A negative trion: a lower bound from the local energy, built term by term

Particles 1, 2 and 3 move with masses 1, 1 and 4 and charges −1, −1 and 1, and their centre of mass is at rest. The distances of 1 and 2 from 3 are a and b, and from each other u. Throughout, ∇² stands for Σ∇ᵢ²/mᵢ and ∇f·∇g for Σ∇ᵢf·∇ᵢg/mᵢ, summed over the moving particles. E is the ground-state energy. In units with ħ = 1, in which the Coulomb energy of unit charges at unit distance is 1,
  H = −∇²/2 + V, with V = −1/a − 1/b + 1/u.
A large variational calculation gives E ≈ −0.41867 (computed), and the continuum starts at −0.4. The task is to prove a lower bound without a basis set.

Use Hylleraas's coordinates s = a + b, t = a − b and u. Let p = ab, and let c = (a² + b² − u²)/(2ab) be the cosine of the angle at 3. So V = 1/u − s/p, and the configurations are |t| ≤ u ≤ s. The lowest state is unique and has no nodes, so it is a function of s, t and u that is even in t. With Δ = ∇²,
  |∇s|² = 5/2 + c/2, |∇t|² = 5/2 − c/2, |∇u|² = 2, ∇s·∇t = 0, ∇s·∇u = s(1 − c)/u, ∇t·∇u = t(1 + c)/u, Δs = 5s/(2p), Δt = −5t/(2p), Δu = 4/u.

The local energy of φ = exp(−S) is
  W = Hφ/φ = V + ΔS/2 − |∇S|²/2.
For any state ψ of this form, integration by parts gives ⟨ψ|H − W|ψ⟩ = ∫|∇ψ − ψ∇φ/φ|²/2 ≥ 0, so E ≥ inf W (Barta's inequality). Here S must be finite inside the region. It may have cusps, but no kink across a surface, which would add a delta function to W. W is concave in the coefficients of S, so optimizing them is a convex problem with one constraint for each configuration, and only a few constraints are active. Adding a multiple of f to S changes W at the rate Δf/2 − ∇S·∇f. It can raise the best bound by at most its coefficient times the sum of these rates, weighted by the active constraints' Lagrange multipliers. Limits are for ε → 0⁺. Where W diverges, the constraint is that its leading coefficient is not negative, and the rates are those of that coefficient. The rates use the printed coefficients. Multipliers and optimized values are only computed. The multipliers add up to 1, apart from those where W diverges, and negligible ones are left out. “Proved” means that W ≥ the bound, with its denominators cleared, was verified rigorously for all configurations by Bernstein subdivision. Proved bounds are rounded down, and the gaps and their percentages come from the bounds and E as printed.

Start with S = αs + βu, for which
  W = (2β + 1)/u − 5α²/4 − β² − αβs(1 − c)/u + (5α − 4)s/(4p) − α²c/4.
With β = 0 and α = 0.8, E ≥ −0.96 is proved, which leaves a gap of 0.54 to the computed E.
At the optimum, the active constraints are:
  (1) s = 2/ε, t = 1/ε, u = 1/ε (both far away, in line on the same side of 3): W → −3α²/2 − β², multiplier 1
  (2) s = 5 + ε, t = 5, u = 5 (particle 2 at 3, in line on the same side of 3): εW → 5α/2 − 2, multiplier 0.96

Each new term comes from a scan of simple ones, with constants sized from the variational wave function. Every candidate in turn is added, with all the coefficients roughly optimized, and one is picked by how much of the gap it closes, with a penalty for a long Δf. The other candidates shown are sampled afterwards, favouring those that gain, but leaving out any that beat it or nearly tie. Pairs of the candidates shown are tried too, though some may be skipped. A pair is kept only if it looks clearly better than those tried that include the term picked and have no tiny coefficient. The search also tries dropping a term that it added earlier, or changing any constant in it. These tries are reported only when they are adopted.

Round 1. About 90 candidates are tried for a term γf, including these:
  f = t²/(s + u), Δf = (5 − c)/(s + u) − 5t²/(p(s + u)) − 4t²(2 + c)/(u(s + u)²) − 5st²/(2p(s + u)²) + 4st²(1 − c)/(u(s + u)³) + t²(9 + c)/(s + u)³.
  f = ln(10 + a) + ln(10 + b), Δf = 5/(2a(10 + a)) − 5/(4(10 + a)²) + 5/(2b(10 + b)) − 5/(4(10 + b)²).
  f = t²/(2 + u), Δf = (5 − c)/(2 + u) − 5t²/(p(2 + u)) − 4t²(2 + c)/(u(2 + u)²) + 4t²/(2 + u)³.
  f = su²/(30 + s² + t²).
  f = t⁴/s³, Δf = 6t²(5 − c)/s³ + 6t⁴(5 + c)/s⁵ − 35t⁴/(2s³p).
  f = t²/(2 + s), Δf = (5 − c)/(2 + s) − 5t²/(p(2 + s)) − 5st²/(2p(2 + s)²) + t²(5 + c)/(2 + s)³.
With all the coefficients optimized again:
  f | rates at (1), (2) | weighted sum | best γ | bound
  t²/(s + u) | 0.27, −3.1 | −2.7 | −0.15 | −0.64
  ln(10 + a) + ln(10 + b) | 0, 0.25 | 0.24 | 11 | −0.56
  t²/(2 + u) | 0, −3.6 | −3.5 | no gain (meaning under about 1% of what is left to gain)
  su²/(30 + s² + t²) | 0.29, 0.78 | 1.0 | no gain
  t⁴/s³ | 0.45, −18 | −17 | −0.021 | −0.82
  t²/(2 + s) | 0.6, −4.8 | −4.0 | no gain
Keep ln(10 + a) + ln(10 + b), so that S = αs + βu + γ(ln(10 + a) + ln(10 + b)).
With γ = 11, β = 0.05 and α = −0.2, E ≥ −0.565 is proved, which leaves a gap of 0.15.
At the optimum, the active constraints are:
  (1) s = 6.5, t = 4.8, u = 5.18 (53° apart as seen from 3): multiplier 0.82
  (2) s = 1/ε + 1.77, t = 1/ε, u = 1/ε + 1.77 (particle 1 far away, in line on opposite sides of 3): multiplier 0.18
Constraint (2) lies on s = 1/ε + ℓ, t = 1/ε, u = 1/ε + ℓ for some ℓ, where
  W → (5α − 4)/(2ℓ) + 5γ/(2ℓ(10 + 0.5ℓ)) − (3γ² + 5γ)/(8(10 + 0.5ℓ)²) − (α + β + 0.5γ/(10 + 0.5ℓ))².

Round 2. About 90 candidates are tried for a term δf, including these:
  f = ln(1 + s − u), Δf = −4/(u(1 + s − u)) + 5s/(2p(1 + s − u)) − (9 + c)/(2(1 + s − u)²) + 2s(1 − c)/(u(1 + s − u)²).
  f = ln(50 + a²) + ln(50 + b²), Δf = 15/(2(50 + a²)) − 5a²/(50 + a²)² + 15/(2(50 + b²)) − 5b²/(50 + b²)².
  f = u²/(20 + s), Δf = 12/(20 + s) + 4s(c − 1)/(20 + s)² − 5su²/(2p(20 + s)²) + u²(5 + c)/(20 + s)³.
  f = ln(100 + u²), Δf = 12/(100 + u²) − 8u²/(100 + u²)².
  f = ln(5 + s − u), Δf = −4/(u(5 + s − u)) + 5s/(2p(5 + s − u)) − (9 + c)/(2(5 + s − u)²) + 2s(1 − c)/(u(5 + s − u)²).
  f = t²/u, Δf = −4t²(1 + c)/u³ + 5/u − 5t²/(up) − c/u.
With all the coefficients optimized again:
  f | rates at (1), (2) | weighted sum | best δ | bound
  ln(1 + s − u) | −0.51, 1.4 | −0.17 | −0.023 | −0.557
  ln(50 + a²) + ln(50 + b²) | −0.039, 0.034 | −0.026 | −1.9 | −0.539
  u²/(20 + s) | 0.15, −2.1 | −0.26 | −0.070 | −0.552
  ln(100 + u²) | 0.025, 0 | 0.021 | 1.5 | −0.540
  ln(5 + s − u) | −0.106, 0.282 | −0.036 | −0.46 | −0.550
  t²/u | −1.8, 0.92 | −1.3 | −0.091 | −0.487
Keep t²/u, so that S = αs + βu + γ(ln(10 + a) + ln(10 + b)) + δt²/u.
With δ = −0.09, γ = 4, β = −0.05 and α = 0.28, E ≥ −0.488 is proved, which leaves a gap of 0.069.
At the optimum, the active constraints are:
  (1) s = 6.63, t = 4.32, u = 5.4 (80° apart as seen from 3): multiplier 0.95
  (2) s = 1, t = 0, u = 1 (in line on opposite sides of 3): multiplier 0.05
Constraint (2) lies on s = u, t = 0, where
  W = (5α + 2β + 3δ − 3)/u + 5γ/(u(10 + 0.5u)) − 5γ/(4(10 + 0.5u)²) − (α + β + γ/(10 + 0.5u))².

Round 3. About 90 candidates are tried for a term ηf, including these:
  f = u²/(2 + s), Δf = 12/(2 + s) + 4s(c − 1)/(2 + s)² − 5su²/(2p(2 + s)²) + u²(5 + c)/(2 + s)³.
  f = t²/(2 + s).
  f = t⁴/s³.
  f = st²/(30 + s² + t²), Δf = s(5 − c)/(30 + s² + t²) − 5st²/(2p(30 + s² + t²)) + 2st²(c − 20)/(30 + s² + t²)² − 5s³t²/(p(30 + s² + t²)²) + 5st⁴/(p(30 + s² + t²)²) + 4s³t²(5 + c)/(30 + s² + t²)³ + 4st⁴(5 − c)/(30 + s² + t²)³.
With all the coefficients optimized again:
  f | rates at (1), (2) | weighted sum | best η | bound
  u²/(2 + s) | 0.21, 0.40 | 0.22 | 0.059 | −0.476
  t²/(2 + s) | 0.017, 1 | 0.066 | 0.042 | −0.484
  t⁴/s³ | 1.0, 0 | 0.95 | 0.011 | −0.477
  st²/(30 + s² + t²) | −0.21, 0.097 | −0.19 | −0.13 | −0.470
Keep st²/(30 + s² + t²), so that S = αs + βu + γ(ln(10 + a) + ln(10 + b)) + δt²/u + ηst²/(30 + s² + t²).
With η = −0.12, δ = −0.06, γ = 4, β = −0.03 and α = 0.28, E ≥ −0.472 is proved, which leaves a gap of 0.053.
At the optimum, the active constraints are:
  (1) s = 3.84, t = 1.68, u = 3.17 (102° apart as seen from 3): multiplier 0.6
  (2) s = 10.66, t = 7.35, u = 8.19 (56° apart as seen from 3): multiplier 0.39
  (3) s = 1.8, t = 1.2, u = 1.8 (in line on opposite sides of 3): multiplier 0.01
  (4) s = ε + ε², t = ε, u = ε (both at 3, in line on the same side of 3): ε²W → 5α/2 + γ/4 − 5δ − 2, multiplier 0.041

Round 4. About 90 candidates are tried for a term ζf, including these:
  f = u²/(5 + u), Δf = 12/(5 + u) − 12u/(5 + u)² + 4u²/(5 + u)³.
  f = u²/(2 + s).
  f = u²/(20 + u), Δf = 12/(20 + u) − 12u/(20 + u)² + 4u²/(20 + u)³.
  f = u²/s, Δf = 4(2 + c)/s + u²(5 + c)/s³ − 5u²/(2sp).
With all the coefficients optimized again:
  f | rates at (1), (2), (3), (4) | weighted sum | best ζ | bound
  u²/(5 + u) | −0.031, 0.22, 0.081, 0 | 0.068 | 0.13 | −0.463
  u²/(2 + s) | −0.069, 0.77, −0.85, 0 | 0.25 | 0.049 | −0.459
  u²/(20 + u) | 0.014, 0.15, 0.050, 0 | 0.067 | 0.073 | −0.466
  u²/s | −0.12, 1.0, −4.1, −2.5 | 0.17 | 0.027 | −0.467
Keep u²/(2 + s), so that S = αs + βu + γ(ln(10 + a) + ln(10 + b)) + δt²/u + ηst²/(30 + s² + t²) + ζu²/(2 + s).
With ζ = 0.05, η = −0.15, δ = −0.055, γ = 4.4, β = −0.11 and α = 0.257, E ≥ −0.461 is proved, which leaves a gap of 0.042.
At the optimum, the active constraints are:
  (1) s = 9.6, t = 5.9, u = 6.6 (46° apart as seen from 3): multiplier 0.51
  (2) s = 3.78, t = 1.43, u = 3.15 (107° apart as seen from 3): multiplier 0.26
  (3) s = 1/ε + 1.8, t = 1/ε, u = 1/ε + 1.8 (particle 1 far away, in line on opposite sides of 3): multiplier 0.16
  (4) s = 2.2, t = 1.6, u = 2.2 (in line on opposite sides of 3): multiplier 0.07

Round 5. About 90 candidates are tried for a term κf, including these:
  f = u²/(20 + s).
  f = ln(200 + s²), Δf = (5 + c)/(200 + s²) + 5s²/(p(200 + s²)) − 2s²(5 + c)/(200 + s²)².
  f = ln(50 + s²), Δf = (5 + c)/(50 + s²) + 5s²/(p(50 + s²)) − 2s²(5 + c)/(50 + s²)².
  f = 1/(30 + s + u), Δf = −4/(u(30 + s + u)²) − 5s/(2p(30 + s + u)²) + (9 + c)/(30 + s + u)³ + 4s(1 − c)/(u(30 + s + u)³).
  f = ln(100 + u²).
With all the coefficients optimized again:
  f | rates at (1), (2), (3), (4) | weighted sum | best κ | bound
  u²/(20 + s) | 0.30, 0.016, −2.3, −0.022 | −0.21 | −0.025 | −0.456
  ln(200 + s²) | −0.045, 0.016, 0, 0.087 | −0.013 | −0.57 | −0.454
  ln(50 + s²) | −0.11, 0.041, 0, 0.32 | −0.023 | −0.21 | −0.457
  1/(30 + s + u) | 0.00020, 0.00016, 0, −0.0026 | −0.000038 | no gain
  ln(100 + u²) | 0.046, 0.0042, 0, 0.0046 | 0.025 | 0.98 | −0.444
Keep ln(100 + u²), so that S = αs + βu + γ(ln(10 + a) + ln(10 + b)) + δt²/u + ηst²/(30 + s² + t²) + ζu²/(2 + s) + κ ln(100 + u²).
With κ = 1, ζ = 0.07, η = −0.193, δ = −0.045, γ = 5, β = −0.2075 and α = 0.212, E ≥ −0.446 is proved, which leaves a gap of 0.027.

So far, S = 0.212s − 0.2075u + 5(ln(10 + a) + ln(10 + b)) − 0.045t²/u − 0.193st²/(30 + s² + t²) + 0.07u²/(2 + s) + ln(100 + u²)
gives E ≥ −0.446. The gap is 5.0% of the first one, and 150% of the binding energy. Optimized, all the terms give −0.444, and leaving out one that was added earlier would give:
  without ln(10 + a) + ln(10 + b): −0.613
  without t²/u: −0.485
  without st²/(30 + s² + t²): −0.472
  without u²/(2 + s): −0.461

The search went further. Those steps are left out, as each gained little or was not proved, but they did lead to a better bound. The best one proved is E ≥ −0.442, which leaves a gap of 0.023, and comes from
  S = 0.168s − 0.215u + 5.5(ln(10 + a) + ln(10 + b)) − 0.051t²/u − 0.2st²/(30 + s² + t²) + 0.07u²/(2 + s) + 1.1 ln(100 + u²) + 0.5t²/(100 + u²).